CO₄³⁷⁺ as a bow tie: a lower bound from the local energy, built term by term

An electron moves around these fixed nuclei, with positions (x, y, z) in bohr:
  1: charge 6 at (0, 0, 0)
  2: charge 8 at (0.157, 0.072, 0)
  3: charge 8 at (0.157, −0.072, 0)
  4: charge 8 at (−0.157, 0.072, 0)
  5: charge 8 at (−0.157, −0.072, 0)
E is the ground-state energy. In atomic units, without the constant repulsion between the nuclei, H = −∇²/2 + V, where V is the sum over the nuclei of −(charge)/(distance from the nucleus). Write Δ for ∇².
A variational calculation with many Gaussians gives E ≈ −193.9 (computed). The task is to prove a lower bound without a basis set.

Terms that are alike share a coefficient, and are written as sums:
  Σ is over all the nuclei
  Σ_A is over nucleus 1
  Σ_B is over nuclei 2, 3, 4 and 5
  Σ_K is over the pairs (1, 2), (1, 3), (1, 4) and (1, 5), 0.17 apart
  Σ_L is over the pairs (2, 3) and (4, 5), 0.14 apart
  Σ_T is over the triples (1, 2, 3) and (1, 4, 5)
Inside a sum, a, b and d are the electron's distances from the first, second and third nucleus. So |∇a| = 1 and Δa = 2/a, and c = ∇a·∇b is the cosine of the angle between the directions to the two nuclei. Also r² = x² + y² + z².

The local energy of φ = exp(−S) is
  W = Hφ/φ = V + ΔS/2 − |∇S|²/2.
For any state ψ, integration by parts gives ⟨ψ|H − W|ψ⟩ = ∫|∇ψ − ψ∇φ/φ|²/2 ≥ 0, so E ≥ inf W (Barta's inequality). Here S must be finite inside the region. It may have cusps, but no kink across a surface, which would add a delta function to W. W is concave in the coefficients of S, so optimizing them is a convex problem with one constraint for each configuration, and only a few constraints are active. Adding a multiple of f to S changes W at the rate Δf/2 − ∇S·∇f. It can raise the best bound by at most its coefficient times the sum of these rates, weighted by the active constraints' Lagrange multipliers. Limits are for ε → 0⁺. Where W diverges, the constraint is that its leading coefficient is not negative, and the rates are those of that coefficient. The rates use the printed coefficients. Multipliers and optimized values are only computed. The multipliers add up to 1, apart from those where W diverges, and negligible ones are left out. “Proved” means that W ≥ the bound was verified for all configurations by interval arithmetic on boxes, with 1/r as a coordinate far away, and with each pole bounded through its coefficient. Proved bounds are rounded down, and the gaps and their percentages come from the bounds and E as printed.

Start with S = α Σ_A(a) + β Σ_B(a), a product of orbitals on all the nuclei. W's poles at the nuclei must not be negative, so α ≥ 6 and β ≥ 8. But far away all the ∇a are parallel, so |∇S|² tends to at least 1444, and the best bound is only −722. S needs each cusp only near its own nucleus.

Each new term comes from a scan of simple ones, with additive constants sized from the variational calculation. Every candidate in turn is added, with all the coefficients roughly optimized, and one is picked by how close its bound comes to the computed E, with a penalty for a long formula. The other candidates shown are sampled afterwards, favouring those that gain, but leaving out any that beat it or nearly tie. Pairs of the candidates shown are tried too, though some may be skipped. A pair is kept only if it looks clearly better than those tried that include the term picked and have no tiny coefficient. The search also tries dropping a term that it added earlier, or changing any additive constant in it. These tries are reported only when they are adopted.

Round 1. About 160 candidates are tried for a term γf, including these:
  f = Σ_T(abd/(a + b + d)²).
  f = x²/√(0.02 + r²), Δf = −7x²/((0.02 + r²)√(0.02 + r²)) + 3r²x²/((0.02 + r²)²√(0.02 + r²)) + 2/√(0.02 + r²).
  f = Σ_L(ln(0.005 + ab)), Δf = Σ_L(2a/(b(0.005 + ab)) + 2b/(a(0.005 + ab)) + 2c/(0.005 + ab) − a²/(0.005 + ab)² − b²/(0.005 + ab)² − 2abc/(0.005 + ab)²).
  f = ln(Σ(exp(−8a))), for which, with m for the sum, ∇m = Σ((−8 exp(−8a))∇a), Δm = Σ((64 − 16/a) exp(−8a)) and Δf = Δm/m − |∇m|²/m².
With all the coefficients optimized again:
  f | best γ | bound
  Σ_T(abd/(a + b + d)²) | 30 | −229
  x²/√(0.02 + r²) | no gain (meaning under about 1% of what is left to gain)
  Σ_L(ln(0.005 + ab)) | 0.93 | −273
  ln(Σ(exp(−8a))) | −1.6 | −199
Keep ln(Σ(exp(−8a))), so that S = α Σ_A(a) + β Σ_B(a) + γ ln(Σ(exp(−8a))).
With γ = −1.63, β = 0.8 and α = 0.2, E ≥ −199.5 is proved, which leaves a gap of 5.6 to the computed E.
At the optimum, the active constraints are:
  (1) (0, 0, 0.077), 0.077 from nucleus 1: multiplier 0.76
  (2) (0.2, 0.076, 0), 0.043 from nucleus 2: multiplier 0.24

Round 2. About 130 candidates are tried for a term δf, including these:
  f = Σ_K(1/(a² + b²)), Δf = Σ_K(−12/(a² + b²)² + 8a²/(a² + b²)³ + 8b²/(a² + b²)³ + 16abc/(a² + b²)³).
  f = z²/(0.02 + r²)², Δf = 2/(0.02 + r²)² − 28z²/(0.02 + r²)³ + 24r²z²/(0.02 + r²)⁴.
  f = Σ_A(ln(0.1 + a)), Δf = Σ_A(2/(a(0.1 + a)) − 1/(0.1 + a)²).
  f = x²/(1/200 + r²), Δf = 2/(1/200 + r²) − 14x²/(1/200 + r²)² + 8r²x²/(1/200 + r²)³.
  f = ln(Σ(1/(0.2 + a))), for which, with m for the sum, ∇m = Σ((−1/(0.2 + a)²)∇a), Δm = Σ(2/(0.2 + a)³ − 2/(a(0.2 + a)²)) and Δf = Δm/m − |∇m|²/m².
  f = Σ_A(ln(0.05 + a²)), Δf = Σ_A(6/(0.05 + a²) − 4a²/(0.05 + a²)²).
  f = Σ_K(ab/(0.03 + a + b)), Δf = Σ_K(2a/(b(0.03 + a + b)) + 2b/(a(0.03 + a + b)) + 2c/(0.03 + a + b) − 2a(2 + c)/(0.03 + a + b)² − 2b(2 + c)/(0.03 + a + b)² + 4ab(1 + c)/(0.03 + a + b)³).
With all the coefficients optimized again:
  f | rates at (1), (2) | weighted sum | best δ | bound
  Σ_K(1/(a² + b²)) | 4900, 6100 | 5200 | 0.00012 | −198.8
  z²/(0.02 + r²)² | −3600, 230 | −2700 | −0.00051 | −198.3
  Σ_A(ln(0.1 + a)) | 2.3, −37 | −7.1 | −0.20 | −198.1
  x²/(1/200 + r²) | 91, −42 | 59 | 0.0087 | −198.9
  ln(Σ(1/(0.2 + a))) | 1.3, 5.2 | 2.2 | 1.1 | −196.8
  Σ_A(ln(0.05 + a²)) | 23, −44 | 6.9 | 0.20 | −198.3
  Σ_K(ab/(0.03 + a + b)) | 1.3, −10 | −1.4 | −0.52 | −198.6
Keep ln(Σ(1/(0.2 + a))), so that S = α Σ_A(a) + β Σ_B(a) + γ ln(Σ(exp(−8a))) + δ ln(Σ(1/(0.2 + a))).
With δ = 1.1, γ = −1.89, β = 1.1 and α = 0.28, E ≥ −196.9 is proved, which leaves a gap of 3.0.
At the optimum, the active constraints are:
  (1) (0, 0, 0.079), 0.079 from nucleus 1: multiplier 0.79
  (2) (0.23, 0.06, 0), 0.074 from nucleus 2: multiplier 0.19
  (3) (1/ε, 0.2/ε, 0.1/ε), far away: multiplier 0.02
  (4) (0.157 + ε, 0.072, 0), on nucleus 2: εW → β − 4.67γ − 1.74δ − 8 (to three digits), multiplier 2.8

Round 3. About 120 candidates are tried for a term ηf, including these:
  f = 1/Σ(1/(0.05 + a)), for which, with m for the sum, ∇m = Σ((−1/(0.05 + a)²)∇a), Δm = Σ(2/(0.05 + a)³ − 2/(a(0.05 + a)²)) and Δf = 2|∇m|²/m³ − Δm/m².
  f = y²/(0.05 + r²), Δf = 2/(0.05 + r²) − 14y²/(0.05 + r²)² + 8r²y²/(0.05 + r²)³.
  f = Σ_L(ln(0.02 + (a − b)²)), Δf = Σ_L(4(a − b)/(a(0.02 + (a − b)²)) − 4(a − b)/(b(0.02 + (a − b)²)) + 4(1 − c)/(0.02 + (a − b)²) + 8(a − b)²(c − 1)/(0.02 + (a − b)²)²).
  f = Σ_A(1/(0.005 + a²)), Δf = Σ_A(8a²/(0.005 + a²)³ − 6/(0.005 + a²)²).
  f = Σ_K((a − b)³), Δf = Σ_K(−6a²/b + 30a + 6b²/a − 30b − 12ac + 12bc).
With all the coefficients optimized again:
  f | rates at (1), (2), (3), (4) | weighted sum | best η | bound
  1/Σ(1/(0.05 + a)) | −0.30, −1.3, −4.0, 0.33 | 0.36 | 0.64 | −196.66
  y²/(0.05 + r²) | 18, 6.0, 0, 0 | 15 | 0.068 | −195.82
  Σ_L(ln(0.02 + (a − b)²)) | 57, 12, 0, −7.1 | 27 | 0.021 | −196.31
  Σ_A(1/(0.005 + a²)) | 6100, 2000, 0, 0 | 5200 | 0.00010 | −196.35
  Σ_K((a − b)³) | −1.3, −0.58, 0, −0.089 | −1.4 | −0.31 | −196.37
Keep y²/(0.05 + r²), so that S = α Σ_A(a) + β Σ_B(a) + γ ln(Σ(exp(−8a))) + δ ln(Σ(1/(0.2 + a))) + ηy²/(0.05 + r²).
With η = 0.07, δ = 1.13, γ = −1.91, β = 1.04 and α = 0.35, E ≥ −195.87 is proved, which leaves a gap of 2.0.
At the optimum, the active constraints are:
  (1) (0, 0.058, 0.054), 0.079 from nucleus 1: multiplier 0.78
  (2) (0.22, 0.08, 0), 0.064 from nucleus 2: multiplier 0.2
  (3) (1/ε, 0.2/ε, 0.1/ε), far away: multiplier 0.02
  (4) (0.157 + ε, 0.072, 0), on nucleus 2: εW → β − 4.67γ − 1.74δ − 8 (to three digits), multiplier 1.9

Round 4. About 120 candidates are tried for a term ζf, including these:
  f = Σ_T(abd/(a + b + d)³).
  f = Σ_L((a − b)⁴), Δf = Σ_L(8(a − b)³/a − 8(a − b)³/b + 24(1 − c)(a − b)²).
  f = Σ_K((a − b)³).
  f = 1/(1/200 + r²), Δf = 8r²/(1/200 + r²)³ − 6/(1/200 + r²)².
  f = ln(0.5 Σ_A(exp(−15a)) + Σ_B(exp(−15a))).
With all the coefficients optimized again:
  f | rates at (1), (2), (3), (4) | weighted sum | best ζ | bound
  Σ_T(abd/(a + b + d)³) | −1.9, −1.2, 0, 0.78 | −0.24 | no gain
  Σ_L((a − b)⁴) | 0.0089, 0.038, 0, −0.012 | −0.0083 | no gain
  Σ_K((a − b)³) | −1.1, −0.83, 0, −0.089 | −1.2 | −0.41 | −195.49
  1/(1/200 + r²) | 5500, 2200, 0, 0 | 4700 | 0.00011 | −195.43
  ln(0.5 Σ_A(exp(−15a)) + Σ_B(exp(−15a))) | 32, 22, 300, −13 | 11 | 0.085 | −195.25
Keep ln(0.5 Σ_A(exp(−15a)) + Σ_B(exp(−15a))), so that S = α Σ_A(a) + β Σ_B(a) + γ ln(Σ(exp(−8a))) + δ ln(Σ(1/(0.2 + a))) + ηy²/(0.05 + r²) + ζ ln(0.5 Σ_A(exp(−15a)) + Σ_B(exp(−15a))).
With ζ = 0.08, η = 0.08, δ = 1.1, γ = −2.145, β = 0.92 and α = 0, E ≥ −195.32 is proved, which leaves a gap of 1.4.
At the optimum, the active constraints are:
  (1) (0, 0.038, 0.056), 0.068 from nucleus 1: multiplier 0.42
  (2) (0.106, 0, 0.077), 0.12 from nuclei 2 and 3: multiplier 0.32
  (3) (0.16, 0.17, 0), 0.098 from nucleus 2: multiplier 0.26
  (4) (0.157 + ε, 0.072, 0), on nucleus 2: εW → β − 4.67γ − 1.74δ − 12.8ζ − 8 (to three digits), multiplier 3

Round 5. About 100 candidates are tried for a term κf, including these:
  f = Σ_L(ln(a + b)), Δf = Σ_L(2/(a(a + b)) + 2/(b(a + b)) − 2(1 + c)/(a + b)²).
  f = Σ_L(ln(0.005 + ab)).
  f = Σ_L((a − b)⁴).
  f = 1/Σ(1/(0.05 + a)).
With all the coefficients optimized again:
  f | rates at (1), (2), (3), (4) | weighted sum | best κ | bound
  Σ_L(ln(a + b)) | −0.18, −2.7, −87, 6.9 | −2.9 | −0.019 | −195.22
  Σ_L(ln(0.005 + ab)) | 5.9, −9.9, −160, 29 | 45 | 0.0067 | −195.11
  Σ_L((a − b)⁴) | 0.0053, 0, −0.073, −0.012 | −0.053 | −6.3 | −195.00
  1/Σ(1/(0.05 + a)) | 0.061, −0.36, −1.9, 0.33 | 0.41 | 0.42 | −195.14
Keep Σ_L((a − b)⁴), so that S = α Σ_A(a) + β Σ_B(a) + γ ln(Σ(exp(−8a))) + δ ln(Σ(1/(0.2 + a))) + ηy²/(0.05 + r²) + ζ ln(0.5 Σ_A(exp(−15a)) + Σ_B(exp(−15a))) + κ Σ_L((a − b)⁴).
With κ = −6, ζ = 0.096, η = 0.08, δ = 1.15, γ = −2.193, β = 0.915 and α = −0.015, E ≥ −195.03 is proved, which leaves a gap of 1.1.

So far, S = −0.015 Σ_A(a) + 0.915 Σ_B(a) − 2.193 ln(Σ(exp(−8a))) + 1.15 ln(Σ(1/(0.2 + a))) + 0.08y²/(0.05 + r²) + 0.096 ln(0.5 Σ_A(exp(−15a)) + Σ_B(exp(−15a))) − 6 Σ_L((a − b)⁴)
gives E ≥ −195.03. The gap is 0.58% of the binding energy, −E.

The search went further. Those steps are left out, as each gained little or was not proved, but they did lead to a better bound. The best one proved is E ≥ −194.77, which leaves a gap of 0.87, and comes from
  S = 0.022 Σ_A(a) + 0.888 Σ_B(a) − 2.117 ln(Σ(exp(−8a))) + 1.2 ln(Σ(1/(0.2 + a))) + 0.086y²/(0.05 + r²) + 0.06 ln(0.5 Σ_A(exp(−15a)) + Σ_B(exp(−15a))) − 9 Σ_L((a − b)⁴) + 0.013x²y²/(0.005 + r²)² + 0.05 Σ_A(ln(0.05 + a²)).